Casimir bounds for Fe₁₀ as a closed ladder of 5 rungs with crossed diagonals

All 10 sites are Fe³⁺ (s = 5/2). H = Σ J Sᵢ·Sⱼ over 25 bonds (model values, cm⁻¹):
J = 50 on 1–7, 2–8, 3–9, 4–10, 5–6
J = 40 on 1–2, 1–5, 2–3, 3–4, 4–5
J = 30 on 1–10, 2–6, 3–7, 4–8, 5–9, 6–7, 6–10, 7–8, 8–9, 9–10
J = 10 on 1–6, 2–7, 3–8, 4–9, 5–10
Bound E₀, the lowest of its 6.0×10⁷ energies, by splitting H into solvable pieces.

Bounds, including those in the coupled state's steps, are rounded outwards (lower ones down, upper ones up). Gaps, the slack and its shares come from the printed numbers.

If H is a sum of pieces, E₀ is at least the sum of their lowest eigenvalues. S(A) sums the spins on the sites A, so S(A)² = Σ s(s+1) + 2Σ Sᵢ·Sⱼ. Two such spins of sizes a and b, coupled to c (written a ⊗ b → c), have S(A)·S(B) = [c(c+1) − a(a+1) − b(b+1)]/2. Images are under the 5 symmetries generated by (1 2 3 4 5)(6 7 8 9 10).

Minimizing each bond, E₀ ≥ −5×40×(5/2)×(5/2 + 1) − 5×10×(5/2)×(5/2 + 1) − 5×50×(5/2)×(5/2 + 1) − 10×30×(5/2)×(5/2 + 1) = −7000. That would need S₁·S(2,5,6,7,10) = −5×8.75 = −43.75, below its minimum −33.75.

A star is a site with some of its neighbours. A linear program shares the couplings among stars:
  5 S₁·S(2,5,6,7) ≥ −5×(5/2)×(10 + 1) = −137.5; likewise S₂·S(1,3,7,8), S₃·S(2,4,8,9), S₄·S(3,5,9,10) and S₅·S(1,4,6,10)
  5 S₆·S(1,5,7,10) ≥ −5×(5/2)×(10 + 1) = −137.5; likewise S₇·S(1,2,6,8), S₈·S(2,3,7,9), S₉·S(3,4,8,10) and S₁₀·S(4,5,6,9)
  30 S₁·S(2,7,10) ≥ −30×(5/2)×(15/2 + 1) = −637.5; likewise S₂·S(3,6,8), S₃·S(4,7,9), S₄·S(5,8,10) and S₅·S(1,6,9)
  10 S₆·S(5,7,10) ≥ −10×(5/2)×(15/2 + 1) = −212.5; likewise S₇·S(1,6,8), S₈·S(2,7,9), S₉·S(3,8,10) and S₁₀·S(4,6,9)
Pairs in several pieces get their full J: 30 + 2×5 = 40 on 1–2; 2×5 = 10 on 1–6; 30 + 10 + 2×5 = 50 on 1–7; 2×10 + 2×5 = 30 on 6–7 (and pairs equivalent by symmetry). So E₀ ≥ −5×137.5 − 5×137.5 − 5×637.5 − 5×212.5 = −5625. No weights do better: ⟨Sᵢ·Sⱼ⟩ = −6.25 on 1–2, 1–6, 1–10, 6–7; −8.75 on 1–7 (and images) obeys all such inequalities at this energy. But it makes S(1,2,6,7)² = 35 + 2×(−5×6.25 − 8.75) = −45, below its minimum 0.

Adding triangles and tetrahedra:
  15 S₁·S(2,5,7) ≥ −15×(5/2)×(15/2 + 1) = −318.75; likewise S₂·S(1,3,8), S₃·S(2,4,9), S₄·S(3,5,10) and S₅·S(1,4,6)
  2.5 S(1,2,6,7)² ≥ 0; likewise S(1,5,6,10)², S(2,3,7,8)², S(3,4,8,9)² and S(4,5,9,10)²
  25 S₆·S(2,5,10) ≥ −25×(5/2)×(15/2 + 1) = −531.25; likewise S₇·S(1,3,6), S₈·S(2,4,7), S₉·S(3,5,8) and S₁₀·S(1,4,9)
  5 S₁·S(2,7) ≥ −5×(5/2)×(5 + 1) = −75; likewise S₂·S(3,8), S₃·S(4,9), S₄·S(5,10) and S₅·S(1,6)
Pairs in several pieces get their full J: 2×15 + 2×5 = 40 on 1–2; 2×5 = 10 on 1–6; 25 + 15 + 2×5 = 50 on 1–7; 25 + 5 = 30 on 1–10, 6–7 (and pairs equivalent by symmetry). Subtract the squares' s(s+1) terms, 50×8.75 = 437.5. So E₀ ≥ −5×318.75 − 5×531.25 − 5×75 − 437.5 = −5062.5. Bicliques such as S(1,6)·S(2,5,7,10) gain nothing.

S(A)², S(B)² and S(A)·S(B) commute, so mixed pieces are solvable too, bonded or not:
  0.8 S₁·S(2,4,5,7,10) + 0.15 S(2,4,5,7,10)² is least at 5/2 ⊗ 13/2 → 4: 0.8×(−18.75) + 0.15×48.75 = −7.6875 [5 images]
  14.6 S(1,6)·S(2,5,7,10) + 2.5 S(1,6)² + 4.05 S(2,5,7,10)² is least at 5 ⊗ 9 → 4: 14.6×(−50) + 2.5×30 + 4.05×90 = −290.5 [5 images]
  −1.8 S₁·S(3,6,8,9) + 0.4 S(3,6,8,9)² is least at 5/2 ⊗ 5 → 15/2: −1.8×12.5 + 0.4×30 = −10.5 [5 images]
  −10 S₆·S(1,3,4,9) + 2.5 S(1,3,4,9)² is least at 5/2 ⊗ 5 → 15/2: −10×12.5 + 2.5×30 = −50 [5 images]
  0.3 S₁·S(2,5,7) + 0.05 S(2,5,7)² is least at 5/2 ⊗ 15/2 → 5: 0.3×(−21.25) + 0.05×63.75 = −3.1875 [5 images]
  −5.9 S₁·S(3,4,6) + 1.65 S(3,4,6)² is least at 5/2 ⊗ 7/2 → 6: −5.9×8.75 + 1.65×15.75 = −25.6375 [5 images]
  −6 S₁·S(3,9) + 6.8 S(3,9)² is least at 5/2 ⊗ 1 → 7/2: −6×2.5 + 6.8×2 = −1.4 [5 images]
Pairs in several pieces get their full J: 2×14.6 + 5 + 3.3 + 2×0.8 + 3×0.3 = 40 on 1–2; 8.1 + 2×5 + 0.8 + 2×0.3 + 0.1 − 1.8 − 2×5.9 − 6 = 0 on 1–3; 2×8.1 + 2×5 + 0.8 + 2×0.3 + 0.1 − 1.8 − 5.9 − 10 = 10 on 1–6; 2×14.6 + 13.6 + 5 + 2×0.8 + 2×0.3 = 50 on 1–7; 8.1 + 3.3 + 0.3 + 0.1 − 1.8 − 10 = 0 on 1–8; 8.1 + 5 + 3.3 + 0.8 + 2×0.3 − 1.8 − 6 − 10 = 0 on 1–9; 2×14.6 + 0.8 = 30 on 1–10, 6–7; 8.1 + 2×0.8 + 0.3 − 10 = 0 on 6–8 (and pairs equivalent by symmetry). Subtract the squares' s(s+1) terms, 261.25×8.75 = 2285.9375. So E₀ ≥ −5×7.6875 − 5×290.5 − 5×10.5 − 5×50 − 5×3.1875 − 5×25.6375 − 5×1.4 − 2285.9375 = −4230.5.

Any state's mean energy bounds E₀ from above. A collinear state with 2, 4, 5, 7, 9 down frustrates 1–6, 1–10, 2–7, 3–8, 4–5, 4–9, 5–9, 6–10 and gives −5×312.5 − 4×250 − 7×187.5 − 62.5 + 4×62.5 + 3×187.5 + 250 = −2875. In a coupled state Sᵢ acts as gᵢS(A) (projection theorem), with g = 1 at first. Joining A to B adds the energy K times the product S(A)·S(B), where K = Σ J gᵢgⱼ over the bonds between them:
  Align S(1,6) to 5: g = 1/2, inner bonds 10×6.25 = 62.5.
  Align S(2,7) to 5: g = 1/2, inner bonds 10×6.25 = 62.5.
  Align S(3,8) to 5: g = 1/2, inner bonds 10×6.25 = 62.5.
  Align S(4,9) to 5: g = 1/2, inner bonds 10×6.25 = 62.5.
  S(4,9) with S₁₀, 5 ⊗ 5/2 → 5/2: product (8.75 − 30 − 8.75)/2 = −15, K = 50×(1/2) + 30×(1/2) = 40, energy −600; g scales by (30 − 15)/8.75 = 12/7 and −5/7.
  S(1,6) with S₅, 5 ⊗ 5/2 → 5/2: product (8.75 − 30 − 8.75)/2 = −15, K = 40×(1/2) + 50×(1/2) = 45, energy −675; g scales by (30 − 15)/8.75 = 12/7 and −5/7.
  S(1,5,6) with S(2,7), 5/2 ⊗ 5 → 5/2: product (8.75 − 8.75 − 30)/2 = −15, K = 40×(1/2)×(6/7) + 50×(1/2)×(6/7) + 2×30×(1/2)×(6/7) = 450/7, energy −6750/7; g scales by (8.75 − 15)/8.75 = −5/7 and 12/7.
  S(1,2,5,6,7) with S(4,9,10), 5/2 ⊗ 5/2 → 5: product (30 − 8.75 − 8.75)/2 = 6.25, K = 2×30×(−5/7)×(−30/49) + 40×(25/49)×(6/7) + 30×(25/49)×(6/7) + 10×(−5/7)×(25/49) = 18250/343, energy < 332.55; g scales by 1/2 and 1/2.
  S(1,2,4,5,6,7,9,10) with S(3,8), 5 ⊗ 5 → 0: product (0 − 30 − 30)/2 = −30, K = 2×40×(3/7)×(1/2) + 2×50×(3/7)×(1/2) + 4×30×(3/7)×(1/2) = 450/7, energy −13500/7.
So E₀ ≤ 4×62.5 − 600 − 675 − 6750/7 + 332.55 − 13500/7 < −3585.3, with S = 0.

method | certified E₀ | relative gap to −4004.0
25 bonds | ≥ −7000.0 | 75%
+ 260 stars | ≥ −5625.0 | 40%
+ 25 triangles and tetrahedra | ≥ −5062.5 | 26%
+ 60 bicliques | ≥ −5062.5 | 26%
35 pieces as above | ≥ −4230.5 | 5.7%
best mixed pieces found (0.2 s) | ≥ −4226.7 | 5.6%
SDP, ⟨O†O⟩ ≥ 0 for O linear in the spins (9 moments, <0.1 s) | ≥ −4926.3 | 23%
SDP, O quadratic (216 moments, 0.3 s) | ≥ −4015.6 | 0.29%
collinear | ≤ −2875.0 | 28%
coupled | ≤ −3585.3 | 10%
matrix-product state (80 multiplets kept, S = 0, 2 s) | ≤ −4004.0 | 0

Uncertified ⟨Sᵢ·Sⱼ⟩, averaged over images, in the matrix-product state (coupled state in brackets): −5.59 (−4.81) on 1–2, 6.05 (4.54) on 1–6, −6.76 (−6.86) on 1–7, −4.42 (−2.76) on 1–10, −5.58 (−4.81) on 6–7. The last split's slack, −4004 + 4230.5 = 226.5, divides among its pieces by how far their means in that state (from unrounded correlations) exceed their minima:
piece | mean | minimum | share with images
−6 S₁·S(3,9) + 6.8 S(3,9)² | 12.6 | −1.4 | 31%
14.6 S(1,6)·S(2,5,7,10) + 2.5 S(1,6)² + 4.05 S(2,5,7,10)² | −277.6 | −290.5 | 28%
−10 S₆·S(1,3,4,9) + 2.5 S(1,3,4,9)² | −39.2 | −50 | 24%
−5.9 S₁·S(3,4,6) + 1.65 S(3,4,6)² | −21.0 | −25.6375 | 10%
−1.8 S₁·S(3,6,8,9) + 0.4 S(3,6,8,9)² | −8.6 | −10.5 | 4%
0.8 S₁·S(2,4,5,7,10) + 0.15 S(2,4,5,7,10)² | −6.9 | −7.6875 | 2%
0.3 S₁·S(2,5,7) + 0.05 S(2,5,7)² | −2.9 | −3.1875 | 1%